Weighted cluster bounds for the ionic Hubbard model on a chain with pentagons and four sites per cell at n = 1

Spin-½ electrons move on an infinite one-dimensional lattice with sites A, B, C and D in each cell. Each cell's bonds, with the far end's cell offset in brackets, are of five types:
  α: A–B
  β: B–D
  γ: C–D
  δ: A–C(1), C–A(1)
  ζ: B–B(1)
Coordination numbers are 3 for A and C, 4 for B, and 2 for D.

  H = −Σ_bonds t T_ij + Σ_sites [U d_i + ε n_i],

with T_ij = Σ_σ (c†_iσ c_jσ + h.c.), n_i = n_i↑ + n_i↓ and d_i = n_i↑ n_i↓. Here t = 1 and U = 8; ε = 1 on A; ε = −1 on B, C and D. There is n = 1 electron per site, and e is the ground-state energy per site. How well do clusters of 2 to 8 sites, and stars, bound e from below?

Bounds are rounded outwards (lower ones down, upper ones up), and levels are rounded down unless marked “about”. Unless stated otherwise, gaps and percentages come from the printed numbers.

Single bonds. Sharing each site's terms equally among its bonds writes H − μ Σ n_i, with μ = 4, as a sum of two-site operators h.
  α, 1 per cell (1 = A, 2 = B): h = −T_12 + (8/3) d_1 + 2 d_2 − n_1 − 1.25 n_2. With N = 0 to 4 electrons the lowest levels are 0, −1.125 − 0.125√65 ≥ −2.1328, −3.4232, −25/24 − (1/24)√697 ≥ −2.1417 and 1/6.
  β, 1 per cell (1 = B, 2 = D): h = −T_12 + 2 d_1 + 4 d_2 − 1.25 n_1 − 2.5 n_2. The levels are 0, −1.875 − 0.125√89 ≥ −3.0543, −4.7532, −2.625 − 0.125√73 ≥ −3.6931 and −1.5.
  γ, 1 per cell (1 = C, 2 = D): h = −T_12 + (8/3) d_1 + 4 d_2 − (5/3) n_1 − 2.5 n_2. The levels are 0, −19/6, −5.1046, −35/12 − 0.25√17 ≥ −3.9475 and −5/3.
  δ, 2 per cell (1 = A, 2 = C): h = −T_12 + (8/3)(d_1 + d_2) − n_1 − (5/3) n_2. The levels are 0, −4/3 − (1/3)√10 ≥ −2.3875, −2 − (2/3)√7 ≥ −3.7639, −4/3 − (1/3)√10 ≥ −2.3875 and 0.
  ζ, 1 per cell (1 = B, 2 = B): h = −T_12 + 2(d_1 + d_2) − 1.25(n_1 + n_2). The levels are 0, −2.25, −1.5 − √5 ≥ −3.7361, −2.75 and −1.
A cell has ⟨Σ n_i⟩ = 4, so e ≥ [−3.4232 − 4.7532 − 5.1046 + 2 × (−3.7639) − 3.7361 + 4 × 4]/4 ≥ −2.1363.

Stars. Give each site its own terms, with μ = 3.5, and half of each of its bonds. Its neighbours then enter through a single orbital 2, with hopping ½√(Σt²).
  A: Σt² = 3 × 1², so h = −√0.75 T_12 + 8 d_1 − 2.5 n_1, with lowest level −3.2091 at N = 2.
  B: Σt² = 4 × 1², so h = −T_12 + 8 d_1 − 4.5 n_1, with lowest level −5.3361 at N = 2.
  C: Σt² = 3 × 1², so h = −√0.75 T_12 + 8 d_1 − 4.5 n_1, with lowest level −5.1524 at N = 2.
  D: Σt² = 2 × 1², so h = −√0.5 T_12 + 8 d_1 − 4.5 n_1, with lowest level −4.9547 at N = 2.
So e ≥ [−3.2091 − 5.3361 − 5.1524 − 4.9547 + 3.5 × 4]/4 ≥ −1.1631.

Upper bounds come from trial states. Uncorrelated sites, filled at random so as to minimize just the on-site terms, have energy −0.5. A Hartree–Fock state (local spins up to 0.47, a net spin of 0.05 per site) gives e ≤ −0.8422. Matrix-product states of bond dimension 16, 40 and 100 give e ≤ −0.8779, −0.9048 and −0.9141. A gap is the distance from a lower bound to −0.9141, relative to the energy −0.5 + 0.9141 = 0.4141 gained over the uncorrelated sites.

Anderson's clusters. Averaging a ground state over the lattice's symmetries keeps its energy and gives equivalent terms equal means. So if a cluster operator h has the same total coefficient, for each type of term, as one cell of H − μ Σ n_i, then 4e − 4μ = ⟨h⟩, which is at least the lowest level λ of h over all sectors of particle number and Sᶻ. Each bound has its own best μ, and a cluster's means refer to a mixture of the lowest states of h with the right density. Several clusters (I, II, …) may share h, and then their λ add. In equal sharing, each of them counts once for every symmetric copy that it has per cell. The table gives the lower bound on e when each total is shared equally, and when the shares are optimized. Sites are named by position, so B1 is site B of cell 1.
row | sites | shape | bonds | largest sector | equal weights | optimized | gap | seconds
(a) | A0 B0 D0; A0 C1 D1; A0 B0 B1 | path; path; path | 1α 1β; 1γ 1δ; 1α 1ζ | 9 | −1.6685 | −1.5328 | 149% | 0.2
(b) | B0 C0 D0; A0 B0 C1; B0 D0 B1 | path; path; path | 1β 1γ; 1α 1δ; 1β 1ζ | 9 | −1.6445 | −1.4946 | 140% | 0.2
(c) | A0 B0 C0 D0; A0 B0 B1 C1 | path; path | 1α 1β 1γ; 1α 1δ 1ζ | 36 | −1.6232 | −1.5243 | 147% | 0.2
(d) | A0 B1 C1 D1; A0 B0 D0 B1 | path; star | 1β 1γ 1δ; 1α 1β 1ζ | 36 | −1.5288 | −1.3916 | 115% | 0.2
(e) | A0 B0 B1 C1 D1 | 5-ring | 1α 1β 1γ 1δ 1ζ | 100 | −1.2782 | −1.2759 | 87% | 0.1
(f) | A0 B0 C0 D0 A1 B1 | 5-ring, one dangling site | 2α 1β 1γ 1δ 1ζ | 400 | −1.3444 | −1.2625 | 84% | 0.3
(g) | A0 B0 B1 C1 D1 A2 | 5-ring, one dangling site | 1α 1β 1γ 2δ 1ζ | 400 | −1.1867 | −1.1301 | 52% | 0.3
(h) | A0 B0 B1 C1 D1 A2 B2 | two 5-rings | 2α 1β 1γ 2δ 2ζ | 1225 | −1.0894 | −1.0787 | 40% | 0.6
(i) | A0 B1 C1 D1 A2 B2 C3 | 5-ring, two dangling sites | 1α 1β 1γ 3δ 1ζ | 1225 | −1.1889 | −1.0843 | 41% | 1
(j) | A0 B0 C0 D0 A1 B1 C1 D1 | two 5-rings | 2α 2β 2γ 2δ 1ζ | 4900 | −1.2491 | −1.2491 | 81% | 3
(k) | A0 B0 A1 B1 C1 D1 A2 B2 | two 5-rings, one dangling site | 3α 1β 1γ 2δ 2ζ | 4900 | −1.0859 | −1.0308 | 28% | 7
With equal weights (f), (i) and (j) each lose to some smaller cluster. Optimized, (h) with 7 sites beats every equal-weight row.

Number the sites as listed, from 1. Row (a) has bonds α 12, β 23 in I, γ 23, δ 12 in II and α 12, ζ 23 in III. Its optimized weights, at μ = 3.22, round to
  h on I = −0.31 T_12 − T_23 − 0.08 d_1 + 1.09 d_2 + 8.02 d_3 + 0.05 n_1 − 0.65 n_2 − 4.24 n_3.
  h on II = −T_23 − 2 T_12 + 7.66 d_1 + 8 d_2 − 0.02 d_3 − 2.3 n_1 − 4.22 n_2 + 0.02 n_3.
  h on III = −0.69 T_12 − T_23 + 0.42 d_1 + 5.61 d_2 + 1.3 d_3 + 0.03 n_1 − 2.91 n_2 − 0.66 n_3.
With 0, 1, 2, … electrons the lowest levels are about 0.00, −4.50, −5.719, −5.714, −5.717, −4.71, −0.65 on I; 0.00, −5.61, −8.557, −8.559, −8.44, −4.13, 2.64 on II; 0.00, −3.41, −4.736, −4.737, −4.37, −3.00, 0.25 on III. The proved minima give e ≥ [−5.7189 − 8.5592 − 4.7373 + 3.22 × 4]/4 ≥ −1.5339. A separate certificate, not shown, has less rounded coefficients, and its own minima over all particle numbers give −1.5328.

Row (f) has bonds α 12 56, β 24, γ 34, δ 35, ζ 26. Its optimized weights, at μ = 3.59, round to
  h = −0.27 T_12 − 0.73 T_56 − T_24 − T_34 − 2 T_35 − T_26 − 0.01 d_1 + 8.01 d_5 + 6.59 d_2 + 1.41 d_6 + 8 d_3 + 8 d_4 + 0.01 n_1 − 2.6 n_5 − 3.59 n_2 − n_6 − 4.59 n_3 − 4.59 n_4.
The levels are about 0.00, −6.41, −11.71, −15.34, −18.23, −19.408, −19.410, −19.410, −18.93, −16.16, −12.32, −7.51, −0.72. The proved minimum gives e ≥ [−19.4104 + 3.59 × 4]/4 = −1.2626. A separate certificate with less rounded coefficients gives −1.2625.

Row (g) has bonds α 12, β 35, γ 45, δ 14 46, ζ 23. Its optimized weights, at μ = 3.24, round to
  h = −T_12 − T_35 − T_45 − 1.37 T_14 − 0.63 T_46 − T_23 + 8.09 d_1 − 0.09 d_6 + 3.99 d_2 + 4.01 d_3 + 8 d_4 + 8 d_5 − 2.31 n_1 + 0.07 n_6 − 2.05 n_2 − 2.19 n_3 − 4.24 n_4 − 4.24 n_5.
The levels are about 0.00, −5.77, −10.46, −13.43, −15.99, −17.471, −17.480, −17.39, −16.30, −13.40, −9.61, −4.64, 2.08. The proved minimum gives e ≥ [−17.4805 + 3.24 × 4]/4 ≥ −1.1302. A separate certificate with less rounded coefficients gives −1.1301.

Row (h) has bonds α 12 67, β 35, γ 45, δ 14 46, ζ 23 37. In its certificate, at μ = 3.07, h is the sum over rows of the coefficient times the average of the operators.
operators | equal share | mean at equal shares (uncertified) | optimized coefficient, rounded
d_i on B, total 8:
  d_2, d_7 | 2/3 | 0.07 | 2.84
  d_3 | 1/3 | 0.10 | 5.16
n_i on B, total −4.07:
  n_2, n_7 | 2/3 | 1.03 | −1.17
  n_3 | 1/3 | 1.02 | −2.9
The terms that leave no choice add −(T_12 + T_67)/2 − T_35 − T_45 − 2(T_14 + T_46)/2 − (T_23 + T_37)/2 + 8(d_1 + d_6)/2 + 8 d_4 + 8 d_5 − 2.07(n_1 + n_6)/2 − 4.07 n_4 − 4.07 n_5.
The levels are about 0.00, −5.51, −9.87, −12.65, −14.44, −15.53, −16.18, −16.595, −16.00, −14.88, −12.57, −9.86, −6.49, −2.07, 3.44. The proved minimum gives e ≥ [−16.5947 + 3.07 × 4]/4 ≥ −1.0787. Equal weights let ⟨d_3⟩ exceed ⟨d_2⟩ by 0.03, and the optimum brings both to about 0.08.

Reweighting (h) gains 0.0107, or 6.1% of its gap at equal weights. By the unrounded bounds of separate runs, reweighting only d_i gives 16% of that gain and only n_i gives under 1%.

The gap 0.1646 of (h) splits among the terms of H by the difference of their uncertified means:
term | coefficient per site | mean in the bound | in the best trial state | part of the gap
T_ij on α bonds | −0.25 | 0.846 | 0.558 | 0.072
T_ij on β bonds | −0.25 | 0.876 | 0.719 | 0.039
T_ij on γ bonds | −0.25 | 0.318 | 0.487 | −0.042
T_ij on δ bonds | −0.5 | 0.861 | 0.537 | 0.162
T_ij on ζ bonds | −0.25 | 0.545 | 0.272 | 0.068
d_i on A | 2 | 0.047 | 0.031 | −0.032
d_i on B | 2 | 0.084 | 0.061 | −0.046
d_i on C | 2 | 0.092 | 0.061 | −0.062
d_i on D | 2 | 0.042 | 0.040 | −0.004
n_i on A | 0.25 | 0.936 | 0.955 | 0.005
n_i on B | −0.25 | 1.032 | 1.014 | 0.005
n_i on C | −0.25 | 1.033 | 1.025 | 0.002
n_i on D | −0.25 | 0.999 | 1.006 | −0.002

Result: −1.0308 ≤ e ≤ −0.9141, a gap of 28%. The lower bound comes from row (k), by a separate certificate that is not shown. The best mean-field energy found, −0.8422, is too high by 0.0719 to 0.1886.